A wire network of eight cells at flux 1/3 per square

· 1 1 2 ·
· · 3 3 ·
4 5 3 6 7
· 8 3 · ·

Equal digits mark the unit squares of one cell, and thin wires follow the cells' outlines. With f = 1/3 flux quanta per square, bound the lowest eigenvalue λ of (−i d/ds − a)², where a is the vector potential along a wire and junctions are Kirchhoff. In a superconductor, λ sets the Little–Parks shift of Tc.

Bounds are rounded outwards (lower ones down, upper ones up). Percentages come from the printed bounds.

From the picture's lower left corner, the junctions are at A(3, 4), B(2, 3), C(3, 3), D(4, 3), E(1, 2), F(2, 2), G(4, 2), H(1, 1), I(2, 1), J(3, 1), K(4, 1), L(2, 0). A ring of length P whose flux is δ from an integer costs at least (2πδ/P)². Share out each wire's kinetic energy among rings:

cells enclosed | wires | P | flux | level | share | share×level ≥
1 | AB AC BC | 6 | 2/3 | π²/81 | 1/4 | 0.0304
2 | AC AD CD | 4 | 1/3 | π²/36 | 1/4 | 0.0685
4 | EH EH′ | 4 | 1/3 | π²/36 | 1/4 | 0.0685
5 | EF EH FI HI | 4 | 1/3 | π²/36 | 1/4 | 0.0685
7 | GK GK′ | 4 | 1/3 | π²/36 | 1/4 | 0.0685
8 | HI HL IL | 4 | 1/3 | π²/36 | 1/4 | 0.0685
3, 6 | BC BF CD DG FI GK IL JK JL | 10 | 5/3 | π²/225 | 1/2 | 0.0219
6, 7 | GJ GK′ JK | 6 | 2/3 | π²/81 | 1/4 | 0.0304
1, 2, 3 | AB AD BF DG FI GJ IL JL | 14 | 7/3 | π²/441 | 1/4 | 0.0055
3, 5, 6, 8 | BC BF CD DG EF EH GK HL JK JL | 12 | 7/3 | π²/324 | 1/4 | 0.0076

No wire's shares may exceed 1 in all, and each wire collects share×level from every ring through it. The phase θ is for later.

wire | cells beside it | ℓ | θ = 2πf∫x dy | share used | cost per probability
AB | 1 | 4 | −2π/3 | 1/2 | 0.0304 + 0.0055 = 0.0359
AC | 1, 2 | 1 | −2π | 1/2 | 0.0304 + 0.0685 = 0.0989
AD | 2 | 2 | −8π/3 | 1/2 | 0.0685 + 0.0055 = 0.0740
BC | 1, 3 | 1 | 0 | 1 | 0.0304 + 0.0219 + 0.0076 = 0.0599
BF | 3 | 1 | −4π/3 | 1 | 0.0219 + 0.0055 + 0.0076 = 0.0350
CD | 2, 3 | 1 | 0 | 1 | 0.0685 + 0.0219 + 0.0076 = 0.0980
DG | 3 | 1 | −8π/3 | 1 | 0.0219 + 0.0055 + 0.0076 = 0.0350
EF | 5 | 1 | 0 | 1/2 | 0.0685 + 0.0076 = 0.0761
EH | 4, 5 | 1 | −2π/3 | 3/4 | 0.0685 + 0.0685 + 0.0076 = 0.1446
EH′ | 4 | 3 | 0 | 1/4 | 0.0685
FI | 3, 5 | 1 | −4π/3 | 1 | 0.0685 + 0.0219 + 0.0055 = 0.0959
GJ | 3, 6 | 2 | −2π | 1/2 | 0.0304 + 0.0055 = 0.0359
GK | 6, 7 | 1 | −8π/3 | 1 | 0.0685 + 0.0219 + 0.0076 = 0.0980
GK′ | 7 | 3 | −10π/3 | 1/2 | 0.0685 + 0.0304 = 0.0989
HI | 5, 8 | 1 | 0 | 1/2 | 0.0685 + 0.0685 = 0.1370
HL | 8 | 2 | −2π/3 | 1/2 | 0.0685 + 0.0076 = 0.0761
IL | 3, 8 | 1 | −4π/3 | 1 | 0.0685 + 0.0219 + 0.0055 = 0.0959
JK | 6 | 1 | 0 | 1 | 0.0219 + 0.0304 + 0.0076 = 0.0599
JL | 3 | 2 | −2π | 1 | 0.0219 + 0.0055 + 0.0076 = 0.0350

The cheapest wire bounds the whole, so λ ≥ 0.0350, set by BF, DG and JL. From above, London's trial state has constant modulus. If its phase winds (1, 0, 2, 0, 0, 0, 0, 0) times around the cells, its loop currents 2πj obey Kirchhoff's equations, with lengths as resistances and winding − flux as the source:

6j₁ − j₂ − j₃ = 1 − 2/3
−j₁ + 4j₂ − j₃ = −1/3
−j₁ − j₂ + 10j₃ − j₅ − 2j₆ − j₈ = 2 − 4/3
4j₄ − j₅ = −1/3
−j₃ − j₄ + 4j₅ − j₈ = −1/3
−2j₃ + 4j₆ − j₇ = −1/3
−j₆ + 4j₇ = −1/3
−j₃ − j₅ + 4j₈ = −1/3

Thus j ≈ (0.04780, −0.06641, 0.01990, −0.11727, −0.13575, −0.10050, −0.10846, −0.11229), and Σj×(right side) ≈ 0.24276. Times 4π², over the total length 30, this gives λ ≤ 0.3195. The windings (1, 0, 1, 0, 1, 0, 0, 0) give the next-lowest value, 0.3563.

Solving on each wire gives an exact count. The levels below k² number Σ⌊kℓ/π⌋ plus the negative pivots of the Hermitian matrix with diagonal Σ cot kℓ and off-diagonals −Σexp(iθ)/sin kℓ.

Here every kℓ is below π, so only the pivots count.

k | pivots, A to L | count
0.4574 | 2.54, 3.38, 2.92, 2.38, 4.26, 1.99, 2.03, 3.35, 1.96, 2.31, 0.536, 0.036 | 0
0.4575 | 2.54, 3.37, 2.92, 2.38, 4.26, 1.99, 2.02, 3.35, 1.95, 2.29, 0.498, −0.107 | 1

The count gives 0.209214 ≤ λ ≤ 0.209307. The rings reach 17% of that upper bound, and London's exceeds it by 53%.

The three methods at this and other fields:

flux f | rings' bound, best shares | λ | London's bound | windings
1/16 | 0.0215 | 0.0401 to 0.0402 | 0.0407 | (0, 0, 0, 0, 0, 0, 0, 0)
1/8 | 0.0403 | 0.0677 to 0.0678 | 0.0692 | (0, 0, 1, 0, 0, 0, 0, 0)
3/16 | 0.0474 | 0.129 to 0.130 | 0.141 | (0, 0, 1, 0, 0, 0, 0, 0)
1/4 | 0.0649 | 0.206 to 0.207 | 0.232 | (1, 0, 1, 0, 0, 0, 0, 0)
1/3 | 0.0375 | 0.209214 to 0.209307 | 0.320 | (1, 0, 2, 0, 0, 0, 0, 0)
3/8 | 0.0520 | 0.197 to 0.198 | 0.351 | (1, 0, 2, 0, 1, 0, 0, 0)
1/2 | 0.0757 | 0.187 to 0.188 | 0.406 | (1, 0, 2, 0, 1, 1, 0, 0)